Free energy of a mixed-spin Heisenberg cluster on a bipyramid over a 5-gon

Quantum spins a, g of size 1 and b, c, d, e, f of size 1/2 have H = ΣJ S·S′ = a·b + a·c + a·d + a·e + a·f + b·c + b·f + b·g + c·d + c·g + d·e + d·g + e·f + e·g + f·g. With ħ and Boltzmann's constant 1, bound F = −T ln Z at T = 1.

Bounds are rounded outwards (lower ones down, upper ones up), and the gaps between them come from the printed numbers.

There are 3² × 2⁵ = 288 states. With X = S(S + 1) = 2 and 3/4, the means mₙ of Hⁿ over them are m₁ = 0, m₂ = ΣJ²XX′/3 = (10×(3/4)×2 + 5×(3/4)²)/3 = 95/16 and, with ten triangles, m₃ = (2/3)ΣΠ(JX) − ΣJ³XX′/6 = (2/3)(10×9/8) − (285/16)/6 = 145/32. Exact integer traces give the next ones as 83015/768, 175445/768, 37134625/12288, 247425605/24576.

Adding angular momenta, b·(a + g) ≥ −3/2, c·(a + b + g) ≥ −7/4, d·(a + c + e + g) ≥ −2, e·(a + g) ≥ −3/2 and f·(a + b + e + g) ≥ −2, so H ≥ −35/4. Parallel spins give the ceiling 25/4.

Z/288 is the mean over the spectrum of φ(x) = exp(−x), whose derivatives alternate in sign. A Gauss, Radau or Lobatto rule replaces the spectrum by a few weighted nodes with the same first K moments. It fixes none, one or both of those two ends as nodes, and the others are the roots of an orthogonal polynomial. By Hermite's remainder it overestimates Z if it has a node at −35/4, and otherwise underestimates it.
K = 2: Radau gives (19/264) φ(−35/4) + (245/264) φ(19/28) ≈ 454.2 + 0.5, so F ≥ −11.783.
   Radau gives (125/144) φ(−19/20) + (19/144) φ(25/4) ≈ 2.245 + 0.0003, so F ≤ −6.471.
K = 3: Lobatto gives 0.027565 φ(−35/4) + 0.8780 φ(−31/78) + 0.09442 φ(25/4) ≈ 174.0 + 1.3 + 0.0002, so F ≥ −10.830.
   Gauss, from the roots of 304x² − 232x − 1805, gives 0.5774 φ((29 − 24√61)/76) + 0.4226 φ((29 + 24√61)/76) ≈ 4.644 + 0.024, so F ≤ −7.203.
K = 4: Radau, from the roots of 11280x² − 23528x − 56851, gives 0.009998 φ(−35/4) + 0.6859 φ(−1.432) + 0.3041 φ(3.518) ≈ 63.09 + 2.87 + 0.01, so F ≥ −9.853.
   Radau, from the roots of 20688x² + 37496x − 72215, gives 0.34560 φ(−2.9827) + 0.6022 φ(1.170) + 0.05217 φ(25/4) ≈ 6.823 + 0.187 + 0.0001, so F ≤ −7.610.
K = 5: Lobatto, from the roots of x² + 0.8568x − 3.870, gives 0.0033750 φ(−35/4) + 0.4377 φ(−2.442) + 0.51335 φ(1.585) + 0.045552 φ(25/4) ≈ 21.30 + 5.03 + 0.11 + 9×10⁻⁵, so F ≥ −8.938.
   Gauss, from the roots of x³ − 1.71587x² − 16.8956x + 5.65675, gives 0.23169 φ(−3.5278) + 0.64486 φ(0.3261) + 0.12345 φ(4.918) ≈ 7.889 + 0.465 + 0.001, so F ≤ −7.785.
K = 6: Radau, from the roots of x³ − 3.1424x² − 13.920x + 12.846, gives 0.001650 φ(−35/4) + 0.3192 φ(−2.979) + 0.5872 φ(0.8124) + 0.09196 φ(5.309) ≈ 10.41 + 6.28 + 0.26 + 0.0005, so F ≥ −8.494.
   Radau, from the roots of x³ + 2.67637x² − 8.93484x − 9.67513, gives 0.117634 φ(−4.24440) + 0.53975 φ(−0.9172) + 0.30466 φ(2.485) + 0.037953 φ(25/4) ≈ 8.201 + 1.351 + 0.025 + 7×10⁻⁵, so F ≤ −7.922.

Twenty traces took 0.03 s. Gaps are relative to −T ln 288 − F, which is 2.32 at the last row's midpoint, and some odd K are skipped.
K | F ≥ | F ≤ | gap
6 | −8.494 | −7.922 | 25%
7 | −8.109 | −7.952 | 6.8%
8 | −8.037 | −7.976 | 2.6%
9 | −7.991 | −7.979 | 0.52%
10 | −7.9852 | −7.9816 | 0.16%
12 | −7.98198 | −7.98186 | 0.0052%
14 | −7.9818752 | −7.9818723 | 0.00013%
15 | −7.98187280 | −7.98187255 | 1.1×10⁻⁵%
For the lower bound at K = 6, the bond-by-bond floor −55/4 gives −10.350, and the floor −5.76 from a certified diagonalization gives −8.072.

The susceptibility has χT = tr M²e^(−H/T)/Z, with M = ΣSᶻ. The same rules bound that trace, on the spectrum weighted by M², and it is divided by the opposite bound on Z. The mean of M² over all states is ΣX/3 = 31/12, that of M²H is (2/9)ΣJXX′ = 95/24, and higher powers of H give 12995/576, 5775/64, 5087225/9216, 18102425/6144. With K = 12:
T | F ≥ | F ≤ | χT ≥ | χT ≤
4 | −23.350 | −23.349 | 1.793 | 1.794
2 | −12.640 | −12.639 | 1.295 | 1.296
1 | −7.982 | −7.981 | 0.747 | 0.748
1/2 | −6.43 | −6.38 | 0.33 | 0.46
1/4 | −7.10 | −5.92 | 0.002 | no useful bound